Which operators carry a lower bound: two S–H σ bonds and one lone pair of hydrogen sulfide

Hydrogen sulfide (H₂S, SMILES S). Bond lengths in Å: S–H2, S–H3 1.33. We keep 6 electrons in 5 delocalized RHF/6-31G* orbitals, named by their main parts, and freeze the other 12. Filled in the mean field: 1 = σ(S–H2) + σ(S–H3), 2 = σ(S–H2) − σ(S–H3), 3 = p(S). Empty: 4 = σ*(S–H2) − σ*(S–H3), 5 = σ*(S–H2) + σ*(S–H3).

Let a_p and b_p remove an up and a down electron from orbital p, and E_pq = a_p†a_q + b_p†b_q. Then H = Σ h_pq E_pq + ½ Σ (pq|rs) (E_pq E_rs − δ_qr E_ps) is defined by these rounded integrals, with h_pq = h_qp and (pq|rs) = (qp|rs) = (rs|pq). Any others are set to zero. That can drop small repulsion integrals, apart from their mean field, which we add to h. With that and the rounding, this H is only a model of the active space. Energies are in millihartree.
h11 = −2987, h22 = −2655, h33 = −2365, h44 = −2008, h55 = −2026, h15 = −263, h24 = −104
(11|11) = 550, (11|22) = 484, (11|33) = 402, (11|44) = 433, (11|55) = 484, (22|22) = 474, (22|33) = 383, (22|44) = 438, (22|55) = 445, (33|33) = 462, (33|44) = 379, (33|55) = 379, (44|44) = 439, (44|55) = 421, (55|55) = 462
(12|12) = 137, (13|13) = 35, (14|14) = 48, (15|15) = 91, (23|23) = 17, (24|24) = 92, (25|25) = 66, (34|34) = 15, (35|35) = 25, (45|45) = 91
(11|15) = 48, (11|24) = −23, (22|15) = 14, (22|24) = −6, (33|15) = 77, (33|24) = 61, (44|15) = 6, (44|24) = 6, (55|15) = 24, (55|24) = −28
(12|14) = −47, (12|25) = −58, (12|45) = 97, (13|35) = 26, (14|25) = 53, (14|45) = −52, (15|24) = 65, (23|34) = 13, (25|45) = −63

E₀ is the lowest energy of this finite-basis H for 6 electrons with total spin 0. ⟨H⟩ is linear in the moments γ_pq = ⟨E_pq⟩ and Γ(pq|rs) = ⟨E_pq E_rs⟩ − δ_qr γ_ps, the spin-free one- and two-electron reduced density matrices (RDMs). As H is real, we can take the state to be real, with γ_pq = γ_qp and Γ(pq|rs) = Γ(rs|pq) = Γ(qp|sr). Minimizing ⟨H⟩ over all values of the moments that meet a chosen set of necessary conditions is a semidefinite program, and gives a lower bound (the variational 2-RDM method, or bootstrap).

Our operators are the excitations E_pq, the triplet excitations M_pq = √6 b_p†a_q, the singlet pairs S_pq = b_q a_p + b_p a_q, the triplet pairs T_pq = √6 a_q a_p, the hole pairs S† and T†, and c_p = √2 a_p and c†. The square roots only clear fractions. Averaging a state over all directions of its spin leaves γ and Γ unchanged, so we always do so, for trial states too. Then γ and Γ determine the averages of our operators' products. Normal ordering gives
⟨E_pq†E_rs⟩ = δ_pr γ_qs + Γ(qp|rs)
⟨M_pq†M_rs⟩ = 3δ_pr γ_qs − Γ(qp|rs) − 2Γ(qs|rp)
⟨S_pq†S_rs⟩ = Γ(pr|qs) + Γ(ps|qr)
⟨T_pq†T_rs⟩ = Γ(pr|qs) − Γ(ps|qr)
For holes, add 2δ_pq w_rs + 2δ_rs w_pq − δ_ps w_rq − δ_rq w_ps to each Γ(pq|rs), where w = δ − γ.

The N-representability conditions that we impose are:
- Sum rules, two for the number of electrons and one for the total spin: R = Σ γ_pp − 6, R_pq = Σ_r Γ(pq|rr) − 5γ_pq and V_pq = Σ_r Γ(pr|rq) + γ_pq are zero.
- Box bounds: 0 ≤ γ_pp ≤ 2, 0 ≤ Γ(pp|qq) ≤ 4, and any other γ is within ±1 and Γ within ±2.
- ⟨A†A⟩ ≥ 0 for each single operator A above.
- The square O†O has ⟨O†O⟩ ≥ 0 for every real combination O of the operators in a chosen basis, so that their moment matrix ⟨A†B⟩ is positive semidefinite. It has a block for each type of operator, and the constant 1 counts as type E. Complete blocks give the P (S, T), Q (S†, T†) and G (E, M) conditions.

This H is small enough to diagonalize, so we do that first. To make a trial state, we take the main kets of the exact lowest state, and optimize and round their amplitudes. This trial state, which we don't normalize, gives an upper bound. In its kets, pq creates the singlet pair a_p†b_q† + a_q†b_p†, and pp creates a_p†b_p†.
ψ = 200|11 22 33⟩ − 15|11 33 44⟩ − 11|22 33 55⟩ − 10|11 33 55⟩ + 9|12 33 45⟩ − 5|22 33 44⟩ − 4|11 22 55⟩ + 2|33 44 55⟩
Its energy is U ≈ −9856.974, and its correlation energy, counted from its first ket, is 27. The orbitals hold 1.98, 1.98, 2.00, 0.02 and 0.02 electrons. By the gap we mean U minus the lower bound, and by a gain or loss a rise or fall of the lower bound. We also use E₀ to judge our progress and decide when to stop.

We start with all 111 operators in the basis. The bound is then −9858.167, and the gap is 1.193. Adding the T1 and T2 conditions as well, ⟨O†O + OO†⟩ ≥ 0 for every cubic O, would leave 0.250. The question is which of our operators the bound needs, if we let the gap grow to a limit of about 4.7. Choices are made before rounding, and ties or very near ties are broken arbitrarily. Gains, losses and computed bounds follow from the rounded gaps, so a very small gain or loss shows as zero. Moments, matrix entries, weights and other diagnostics are each rounded from unrounded values, so they can disagree in the last digits, or show as zero when small. Numbers are computed in floating point unless they are called proved. Proved bounds are rounded outwards, and the windows between them come from the printed numbers, as do percentages. By the minimizer we mean the optimal moments, taken near their analytic centre if they aren't unique.

Leaving aside the smallest blocks:
block | operators | gap without it | gap with no other block
E | 26 | 13.09 | 38.7
M | 25 | 3.54 | 64.7
S | 15 | 1.747 | 923
S† | 15 | 3.17 | 761
T | 10 | 1.193 | 5891
T† | 10 | 1.429 | 5891

The dual solution is a certificate: it writes ⟨H⟩ as the bound plus nonnegative terms, such as weighted squares. A term's slack is its value in ψ, so the slacks add up to the gap and show where the bound, or ψ, falls short. In a tight certificate, an operator's square can therefore have a large weight only if the operator nearly annihilates ψ. A certificate's split into squares isn't unique, so squares that we quote in different places can come from different splits.

These are some of the certificate's main squares:
weight | operator | slack
176 | E15 + 0.85 E24 − 0.12 E55 + 0.45 + … | 0.03
155 | E25 + 0.73 E14 − 0.2 E12 − 0.18 E54 + … | 0.04
136 | E12 + 0.85 E54 + 0.2 E45 + 0.13 E21 + … | 0.32
105 | S12† − 0.26 S14† − 0.23 S25† + 0.09 S45† | 0.01
100 | M22 + 0.99 M11 + 0.61 M44 + 0.6 M55 + … | 0.002
67 | S11† + 0.37 S22† − 0.15 S24† + 0.08 S55† + … | 0.03
41 | M24 + 0.94 M15 + 0.18 M55 + 0.17 M44 + … | 0.01
27 | M14 + 0.97 M25 + 0.51 M45 + 0.42 M54 + … | 0.10
Since E15 puts an electron into the nearly full σ(S–H2) + σ(S–H3), it nearly annihilates ψ, and its square averages to only 0.010 there.
Since E25 takes an electron from the nearly empty orbital 5, it nearly annihilates ψ, and its square averages to only 0.0091 there.
To see why S12† and S45† go together, note that S12†|12 33 45⟩ = −2 S45†|11 22 33⟩. These kets have amplitudes 9 and 200 in ψ, so they cancel in S12† + 0.09 S45†. Its square averages to 0.00001 in ψ, against 0.016 for S12† alone.

We first remove the whole of blocks T, c and c†, which leaves a gap of 1.193. We then try removing each operator in turn, and drop E13, E23, E31, E32, E33, E34, E43, M13, M31, M33, M35, M43, M53, S13, S15, S23, S24, S34, S35, S13†, S23†, S34†, S35†, T13†, T23†, T34†, T35† and T45†, which add little. That leaves a gap of 1.206. From here we remove one operator at a time. Removing an operator is like adding an infinite ε to its diagonal entry in the moment matrix. As ε grows, the bound falls at the rate Z, the operator's diagonal entry in the certificate's Gram matrix. But Z shrinks as other operators take over, at first over the range r = −Z/(dZ/dε). So Zr is a rough guide to the loss. It is usually too low, and far too low if the others can't take over fully. One extra solve gives Z and r for every operator, from the interior-point solver's Hessian on the central path at a barrier weight of gap/200. The first time, we try every removal by solving again. After that we try the four with the least Zr, five at random, and those that lost least when last tried. We take the one that loses least, and the tables show it with a random sample of the others that we tried.

Next we remove these, with the gap after each: M34 → 1.214; M12 → 1.228; M21 → 1.233.

With 60 operators left, the gap is 1.233. We try 10 removals, and show 5.
operator | Z | r | Zr | loss
E53 | 0.059 | 0.90 | 0.053 | 0.068
M11 | 59 | 0.0012 | 0.071 | 0.115
M23 | 0.79 | 0.020 | 0.016 | 0.017
M44 | 30 | 0.00069 | 0.021 | 0.121
T12† | 3.3 | 0.0071 | 0.023 | 0.028
We remove M23, which moves an electron from p(S) to σ(S–H2) − σ(S–H3) and flips its spin.
The new minimizer has Γ(23|23) = 0.0049 (0.0020 in ψ; coefficient 17 in ⟨H⟩, counting every term with this moment). For A = M32 and B = M23,
⟨A†A⟩ = 3γ22 − 2Γ(22|33) − Γ(23|32) = 0.0018
⟨A†B⟩ = −3Γ(23|23) = −0.0148, ⟨B†B⟩ = 3γ33 − 2Γ(22|33) − Γ(23|32) = 0.068
So O = A + 0.2B has ⟨O†O⟩ = −0.0014, against 0.0029 in ψ.

Next we remove M32, which leaves a gap of 1.250.

With 58 operators left, the gap is 1.250. We try 11 removals, and show 6.
operator | Z | r | Zr | loss
E11 | 7.6 | 0.0041 | 0.031 | 0.047
E44 | 6.0 | 0.0042 | 0.025 | 0.040
E55 | 9.1 | 0.0052 | 0.047 | 0.076
S14 | 3.6 | 0.0066 | 0.024 | 0.063
S44 | 16 | 0.0059 | 0.094 | 0.198
T12† | 3.4 | 0.0071 | 0.024 | 0.029
We remove T12†, which puts a triplet pair into σ(S–H2) + σ(S–H3) and σ(S–H2) − σ(S–H3).
The new minimizer has γ44 = 0.0228 (0.0204 in ψ) and γ24 = −0.0025 (0.0000 in ψ; coefficient −208 in ⟨H⟩). For A = T14†, B = T25† and C = T12†,
⟨A†A⟩ = 6 − 3γ11 − 3γ44 + Γ(11|44) − Γ(14|41) = 0.0276
⟨A†B⟩ = Γ(12|45) − Γ(15|42) = −0.03513, ⟨B†B⟩ = 6 − 3γ22 − 3γ55 + Γ(22|55) − Γ(25|52) = 0.0448
⟨A†C⟩ = −3γ24 + Γ(11|24) − Γ(12|41) = 0.0013, ⟨B†C⟩ = 3γ15 + Γ(12|25) − Γ(15|22) = 0.0012, ⟨C†C⟩ = 6 − 3γ11 − 3γ22 + Γ(11|22) − Γ(12|21) = 0.0052
So O = A + 0.8B − 0.4C has ⟨O†O⟩ = −0.00091, against 0.0035 in ψ.

With 57 operators left, the gap is 1.279. We try 11 removals, and show 5.
operator | Z | r | Zr | loss
E11 | 13 | 0.0050 | 0.065 | 0.106
E22 | 9.4 | 0.0034 | 0.032 | 0.045
E44 | 8.2 | 0.0039 | 0.032 | 0.045
M55 | 36 | 0.00063 | 0.023 | 0.180
S44† | 0.60 | 1.0 | 0.60 | 0.877
We remove E44. That makes S12† matter more: its loss rises from 0.131 to 0.767.

Next we remove E22, which leaves a gap of 1.325.

With 55 operators left, the gap is 1.325. We try 15 removals, and show 8.
operator | Z | r | Zr | loss
E21 | 3.4 | 0.0062 | 0.021 | 0.084
E35 | 64 | 0.0017 | 0.11 | 0.060
E53 | 0.052 | 0.86 | 0.045 | 0.060
E55 | 3.0 | 0.016 | 0.048 | 0.087
M25 | 26 | 0.0073 | 0.19 | 0.274
M44 | 38 | 0.00093 | 0.035 | 41.3
S25† | 24 | 0.013 | 0.31 | 1.192
T25† | 36 | 0.021 | 0.76 | 0.313
We remove E35.
The new minimizer has γ55 = 0.0178 (0.0197 in ψ), Γ(35|35) = −0.053 (−0.039 in ψ; coefficient 25 in ⟨H⟩), γ33 = 2.00 and Γ(35|53) = −0.0178. For O = E35 + 0.03 E53,
⟨O†O⟩ = [γ55 + Γ(35|53)] + 0.0009[γ33 + Γ(35|53)] + 0.06Γ(35|35) = 0.00000 + 0.00178 − 0.00318 = −0.00140, against 0.00021 in ψ.

Next we remove E53, which leaves a gap of 1.385.

With 53 operators left, the gap is 1.385. We try 9 removals, and show 8.
operator | Z | r | Zr | loss
E21 | 3.7 | 0.0046 | 0.017 | 0.073
E42 | 2.1 | 1.0 | 2.1 | 4.45
E45 | 6.1 | 0.0032 | 0.020 | 0.057
M24 | 43 | 0.0080 | 0.34 | 18.84
S14 | 4.6 | 0.010 | 0.046 | 0.119
S22 | 0.46 | 0.80 | 0.37 | 0.652
S25 | 7.9 | 0.0042 | 0.033 | 0.100
S55† | 0.64 | 1.5 | 1.0 | 2.01
We remove E45.
The new minimizer has Γ(12|45) = −0.0248 (−0.0229 in ψ; coefficient 194 in ⟨H⟩) and Γ(45|54) = 0.0051 (0.0077 in ψ; coefficient 91 in ⟨H⟩). For A = E12, B = E54, C = E45 and D = E21,
⟨A†A⟩ = γ22 + Γ(12|21) = 0.0216
⟨A†B⟩ = Γ(12|45) = −0.0248, ⟨B†B⟩ = γ44 + Γ(45|54) = 0.0287
⟨A†C⟩ = Γ(12|54) = −0.0113, ⟨B†C⟩ = Γ(45|45) = 0.0104, ⟨C†C⟩ = γ55 + Γ(45|54) = 0.0234
⟨A†D⟩ = Γ(12|12) = 0.0092, ⟨B†D⟩ = Γ(12|54) = −0.0113, ⟨C†D⟩ = Γ(12|45) = −0.0248, ⟨D†D⟩ = γ11 + Γ(12|21) = 0.0306
So O = A + 0.8B + 0.6C + 0.5D has ⟨O†O⟩ = −0.0019, against 0.00067 in ψ.

With 52 operators left, the gap is 1.442. We try 14 removals, and show 6.
operator | Z | r | Zr | loss
E15 | 151 | 0.0045 | 0.68 | 1.90
E21 | 0.75 | 0.033 | 0.025 | 0.037
E41 | 0.39 | 0.81 | 0.32 | 0.501
E55 | 3.8 | 0.019 | 0.072 | 0.116
S14 | 5.7 | 0.0073 | 0.042 | 0.131
S24† | 60 | 0.0083 | 0.50 | 54.0
We remove E21, which moves an electron from σ(S–H2) + σ(S–H3) to σ(S–H2) − σ(S–H3).

Next we remove S25, which leaves a gap of 1.593.

With 50 operators left, the gap is 1.593. We try 11 removals, and show 8.
operator | Z | r | Zr | loss
E11 | 7.1 | 0.0088 | 0.062 | 0.193
E55 | 6.3 | 0.012 | 0.076 | 0.172
M11 | 37 | 0.0010 | 0.037 | 0.147
M44 | 46 | 0.0014 | 0.064 | 42.2
S14 | 3.5 | 0.026 | 0.091 | 0.123
S15† | 81 | 0.0064 | 0.52 | 104.9
S22† | 31 | 0.0062 | 0.19 | 257.3
S33† | 102 | 0.011 | 1.1 | 228.0
We remove S14.
The new minimizer has Γ(45|54) = 0.003 (0.008 in ψ; coefficient 91 in ⟨H⟩) and Γ(15|44) = 0.007 (0.000 in ψ; coefficient 12 in ⟨H⟩). For A = S45, B = S14 and C = S12,
⟨A†A⟩ = Γ(44|55) + Γ(45|54) = 0.0165
⟨A†B⟩ = Γ(14|45) + Γ(15|44) = 0.0068, ⟨B†B⟩ = Γ(11|44) + Γ(14|41) = 0.017
⟨A†C⟩ = Γ(14|25) + Γ(15|24) = −0.180, ⟨B†C⟩ = Γ(11|24) + Γ(12|41) = −0.003, ⟨C†C⟩ = Γ(11|22) + Γ(12|21) = 1.98
So O = A − 0.3B + 0.1C has ⟨O†O⟩ = −0.0021, against 0.0016 in ψ.

With 49 operators left, the gap is 1.716. We try 13 removals, and show 9.
operator | Z | r | Zr | loss
1 | 41 | 0.0019 | 0.078 | 0.222
E42 | 2.1 | 1.0 | 2.1 | 4.43
M11 | 35 | 0.00095 | 0.033 | 0.111
M22 | 41 | 0.0012 | 0.049 | 5.84
M41 | 0.12 | 2.1 | 0.25 | 0.441
M44 | 47 | 0.0016 | 0.075 | 43.1
M54 | 13 | 0.035 | 0.46 | 2.08
S44 | 32 | 0.015 | 0.48 | 3.14
T14† | 58 | 0.015 | 0.87 | 0.330
We remove M11, which flips the spin in σ(S–H2) + σ(S–H3).
The new minimizer has this moment matrix. For A = M22 and B = M11,
⟨A†A⟩ = 3γ22 − 3Γ(22|22) = 0.0203
⟨A†B⟩ = −Γ(11|22) − 2Γ(12|21) = −0.0232, ⟨B†B⟩ = 3γ11 − 3Γ(11|11) = 0.0227
So O = A + 0.9B has ⟨O†O⟩ = −0.0031, against 0.00024 in ψ.

With 48 operators left, the gap is 1.827. We try 15 removals, and show 7.
operator | Z | r | Zr | loss
1 | 28 | 0.0041 | 0.11 | 0.400
E25 | 103 | 0.0085 | 0.88 | 0.693
E55 | 7.3 | 0.020 | 0.15 | 0.292
M42 | 0.71 | 2.6 | 1.8 | 3.09
M55 | 44 | 0.018 | 0.79 | 6.76
S45 | 111 | 0.010 | 1.1 | 1.19
S44† | 0.44 | 1.5 | 0.66 | 2.05
We remove E55.
The new minimizer has Γ(24|55) = 0.009 (0.000 in ψ; coefficient −56 in ⟨H⟩) and Γ(24|24) = −0.165 (−0.148 in ψ; coefficient 92 in ⟨H⟩). For A = E24, B = E55, C = E42 and D = E51,
⟨A†A⟩ = γ44 + Γ(24|42) = 0.02075
⟨A†B⟩ = Γ(24|55) = 0.0092, ⟨B†B⟩ = γ55 + Γ(55|55) = 0.036
⟨A†C⟩ = Γ(24|24) = −0.1646, ⟨B†C⟩ = Γ(24|55) = 0.009, ⟨C†C⟩ = γ22 + Γ(24|42) = 1.97
⟨A†D⟩ = Γ(15|24) = −0.1068, ⟨B†D⟩ = γ15 + Γ(15|55) = −0.002, ⟨C†D⟩ = Γ(15|42) = 0.01, ⟨D†D⟩ = γ11 + Γ(15|51) = 1.98
So O = A − 0.3B + 0.08C + 0.05D has ⟨O†O⟩ = −0.0013, against 0.0031 in ψ.

Next we remove these, with the gap after each: E11 → 2.293; the constant → 2.298.

With 45 operators left, the gap is 2.298. We try 11 removals, and show 6.
operator | Z | r | Zr | loss
E14 | 20 | 0.010 | 0.20 | 95.9
E41 | 0.18 | 0.73 | 0.13 | 0.263
M41 | 0.18 | 2.7 | 0.49 | 0.86
S55 | 41 | 0.024 | 1.0 | 3.05
T14† | 44 | 0.024 | 1.1 | 0.507
T25† | 33 | 0.031 | 1.0 | 0.507
We remove E41.
The new minimizer has Γ(25|52) = −0.016 (−0.011 in ψ; coefficient 66 in ⟨H⟩). For A = E25, B = E41 and C = E52,
⟨A†A⟩ = γ55 + Γ(25|52) = 0.0039
⟨A†B⟩ = Γ(14|25) = −0.073, ⟨B†B⟩ = γ11 + Γ(14|41) = 1.96
⟨A†C⟩ = Γ(25|25) = −0.080, ⟨B†C⟩ = Γ(14|52) = 0.00, ⟨C†C⟩ = γ22 + Γ(25|52) = 1.96
So O = A + 0.04B + 0.04C has ⟨O†O⟩ = −0.0021, against 0.00038 in ψ.

Next we remove E52, which leaves a gap of 2.676.

With 43 operators left, the gap is 2.676. We try 10 removals, and show 8.
operator | Z | r | Zr | loss
E14 | 9.4 | 0.020 | 0.19 | 95.8
E25 | 4.7 | 0.0036 | 0.017 | 0.036
M24 | 37 | 0.0093 | 0.34 | 39.1
S33 | 0.12 | 3.2 | 0.38 | 0.49
S14† | 99 | 0.026 | 2.6 | 339
S55† | 0.73 | 2.3 | 1.7 | 3.05
T14† | 30 | 0.022 | 0.66 | 0.206
T25† | 21 | 0.030 | 0.63 | 0.206
We remove E25.
The new minimizer has Γ(14|52) = −0.002 (0.007 in ψ; coefficient 106 in ⟨H⟩) and Γ(25|52) = −0.020 (−0.011 in ψ; coefficient 66 in ⟨H⟩). For A = E25 and B = E14,
⟨A†A⟩ = γ55 + Γ(25|52) = 0
⟨A†B⟩ = Γ(14|52) = −0.0022, ⟨B†B⟩ = γ44 + Γ(14|41) = 0.0027
So O = A + 0.6B has ⟨O†O⟩ = −0.0017, against 0.019 in ψ.

With 42 operators left, the gap is 2.712. We try 11 removals, and show 6.
operator | Z | r | Zr | loss
E14 | 10 | 0.018 | 0.18 | 95.8
M24 | 38 | 0.010 | 0.38 | 39.9
S33 | 0.12 | 3.1 | 0.37 | 0.47
S45 | 132 | 0.0078 | 1.0 | 0.98
T14† | 30 | 0.023 | 0.69 | 0.195
T15† | 48 | 0.027 | 1.3 | 4.08
We remove T14†.
The new minimizer has Γ(15|42) = 0.019 (0.011 in ψ; coefficient 130 in ⟨H⟩) and γ44 = 0.024 (0.020 in ψ). For A = T14† and B = T25†,
⟨A†A⟩ = 6 − 3γ11 − 3γ44 + Γ(11|44) − Γ(14|41) = 0.031
⟨A†B⟩ = Γ(12|45) − Γ(15|42) = −0.045, ⟨B†B⟩ = 6 − 3γ22 − 3γ55 + Γ(22|55) − Γ(25|52) = 0.044
So O = A + 0.9B has ⟨O†O⟩ = −0.014, against 0.0042 in ψ.

Next we remove T25†, which leaves a gap of 2.907.

With 40 operators left, the gap is 2.907. We try 15 removals, and show 7.
operator | Z | r | Zr | loss
M52 | 0.28 | 2.3 | 0.64 | 0.95
S12 | 1.8 | 0.60 | 1.1 | 1.19
S33 | 0.15 | 4.4 | 0.66 | 0.81
S45 | 155 | 0.0091 | 1.4 | 1.19
S22† | 60 | 0.017 | 1.0 | 489
S24† | 88 | 0.024 | 2.1 | 246.3
T24† | 30 | 0.038 | 1.1 | 4.28
We remove S33, which takes a singlet pair from p(S). That makes M42 matter more: its loss rises from 2.99 to 3.96.

With 39 operators left, the gap is 3.72. We try 13 removals, and show 7.
operator | Z | r | Zr | loss
E14 | 6.1 | 0.081 | 0.49 | 95.7
E24 | 90 | 0.015 | 1.4 | 1.20
M24 | 38 | 0.015 | 0.57 | 40.4
M42 | 0.76 | 2.7 | 2.1 | 3.96
S12 | 1.2 | 0.75 | 0.90 | 0.91
S45 | 100 | 0.017 | 1.7 | 0.91
S24† | 99 | 0.031 | 3.1 | 246.9
We remove S12, which takes a singlet pair from σ(S–H2) + σ(S–H3) and σ(S–H2) − σ(S–H3). That makes M42 matter more: its loss rises from 3.96 to 6.18.
The new minimizer has Γ(15|24) = −0.15 (−0.09 in ψ; coefficient 130 in ⟨H⟩), Γ(45|54) = −0.004 (0.008 in ψ; coefficient 91 in ⟨H⟩), Γ(11|22) = 3.92, Γ(12|21) = −1.94, Γ(14|25) = −0.09 and Γ(44|55) = 0.013. For O = S45 + 0.1 S12,
⟨O†O⟩ = [Γ(44|55) + Γ(45|54)] + 0.01[Γ(11|22) + Γ(12|21)] + 0.2[Γ(14|25) + Γ(15|24)] = 0.009 + 0.020 − 0.048 = −0.019, against 0.0002 in ψ.

Next we remove S45, which leaves a gap of 4.63.

Every removal that we try now would take the gap past our limit, so we stop. A check of all the removals shows that the cheapest, of S11, would raise it to 5.54. We end with these 37 operators, for which the bound is −9861.60 and the gap is 4.63:
Block E: E12, E14, E15, E24, E42, E51, E54
Block M: M14, M15, M22, M24, M25, M41, M42, M44, M45, M51, M52, M54, M55
Block S: S11, S22, S44, S55
Block S†: all but S13†, S23†, S34† and S35†
Block T†: T15†, T24†

Losses don't add. Two operators that can stand in for each other lose more together than the sum, and two that need each other lose less. We try a random 40 of the 460 pairs that share an orbital or a block. These are the three that lose most relative to the sum, the two that lose least, and three more at random:
A | B | without A | without B | without both
E24 | S22 | 1.43 | 2.69 | 4.78
E42 | S44 | 4.06 | 2.92 | 7.09
M15 | M41 | 97.8 | 3.50 | 147.8
M24 | M55 | 51.0 | 121.0 | 200.0
M25 | S55 | 124.3 | 2.92 | 146.6
S11† | S24† | 733 | 247.7 | 785
S25† | S45† | 86.6 | 4.78 | 91.7
T15† | T24† | 6.17 | 6.17 | 6.17

For a proof in whole numbers, we take the conditions that we chose, and leave out operators or split blocks wherever that loses little. We then search for whole numbers near their sum-of-squares certificate for 40⟨H⟩, by lattice reduction and simulated annealing, having found nothing good enough for 4⟨H⟩, 10⟨H⟩ or 20⟨H⟩. Each Gram matrix Z below is given by its lower triangle. It is positive semidefinite, since in Gaussian elimination every pivot is positive, and so Σ Z_AB ⟨A†B⟩ ≥ 0.

E12: 4880
E54: 4608 4357
E14: 960 912 206
Pivots: 4880, 5.8, 12

E24: 4406
E15: 1174 2303
E42: 400 286 53
E51: 429 213 48 47
Pivots: 4406, 1990, 0.51, 0.29

M25: 3019
M14: 1474 1181
M45: 1351 682 615
M54: 893 501 398 278
M52: −228 −139 −103 −72 19
M41: −232 −120 −104 −70 18 18
Pivots: 3019, 461, 9.3, 2.3, 0.008, 0.01

M15: 3837
M55: 1115 3479
M24: 2071 882 2143
M44: 1736 1074 1000 921
M22: 911 −38 414 377 279
M42: −373 −123 −270 −172 −84 41
M51: −317 −109 −233 −147 −71 35 30
Pivots: 3837, 3155, 1000, 33, 19, 0.12, 0.05

S55: 1662
S44: 1484 1355
S22: 177 160 19
S11: 111 102 12 8
Pivots: 1662, 30, 0.02, 0.30

S15†: 5798
S24†: 5238 4771
S33†: 520 260 4677
S11†: −1100 −940 350 3326
S22†: −1160 −1105 170 1358 1542
S55†: −71 −75 250 217 141 28
S44†: −122 −118 150 198 155 23 21
Pivots: 5798, 39, 3499, 2887, 707, 0.07, 0.04

S14†: 4744
S12†: −3360 4207
S25†: 3484 −1680 2918
S45†: −457 537 −243 69
Pivots: 4744, 1827, 20, 0.05

T15†: 1807
T24†: 1626 1469
Pivots: 1807, 5.9

Single squares, with |O|² = O†O: 3533|S34†|² + 4447|S23†|² + 6628|S13†|² + 936|T34†|²
Sum rules: −42705 R + 6866 R11 + 6160 R15 + 8287 R22 + 4880 R24 + 2586 R33 + 8088 R44 + 12574 R55 − 2534 V11 + 2080 V15 − 1092 V22 + 1040 V24 − 2700 V33 + 703 V44 + 3700 V55
Subtract the averages of all these from 40⟨H⟩. For example, these coefficients of 40⟨H⟩ split as follows:
Γ(12|21): 5480 = 4880 (E) + 4207 (S†) − 3626 (sum rules) + 19 (remainder)
Γ(12|45): 7760 = 9216 (E) − 8424 (M) + 6968 (S†)
Γ(12|54): 7760 = −5968 (M) + 10476 (S†) + 3252 (T†)
Γ(13|31): 1400 = 6628 (single squares) − 5234 (sum rules) + 6 (remainder)
Γ(14|25): 4240 = 3166 (M) + 1074 (S†)
Γ(15|15): 3640 = 426 (E) + 1902 (M) + 444 (S) + 868 (S†)
Γ(15|24): 5200 = 1430 (E) + 2696 (M) + 1074 (S†)
Γ(23|32): 680 = 4447 (single squares) − 3792 (sum rules) + 25 (remainder)
Γ(24|24): 3680 = 800 (E) + 1620 (M) + 640 (S) + 620 (S†)
Γ(25|25): 2640 = 1368 (M) + 708 (S) + 564 (S†)
The remainder is −394108 + 2γ24 − 141γ33 + 20Γ(11|44) + 49Γ(11|55) + 19Γ(12|21) + 6Γ(13|31) + 27Γ(22|44) + 21Γ(22|55) + 25Γ(23|32) + 17Γ(33|44) + 43Γ(44|55) + 23Γ(55|55), which by the box bounds is at least −394492.
So E₀ ≥ −394492/40. The computed bound was −9861.60, so this shorter proof gives up 0.70.

With the trial state, we have proved −9862.30 ≤ E₀ ≤ −9856.97, a window of 5.33, or 20% of ψ's correlation energy. Our earlier diagonalization gave E₀ ≈ −9857.22, so the lower bound is off by 5.08 and the upper by 0.25.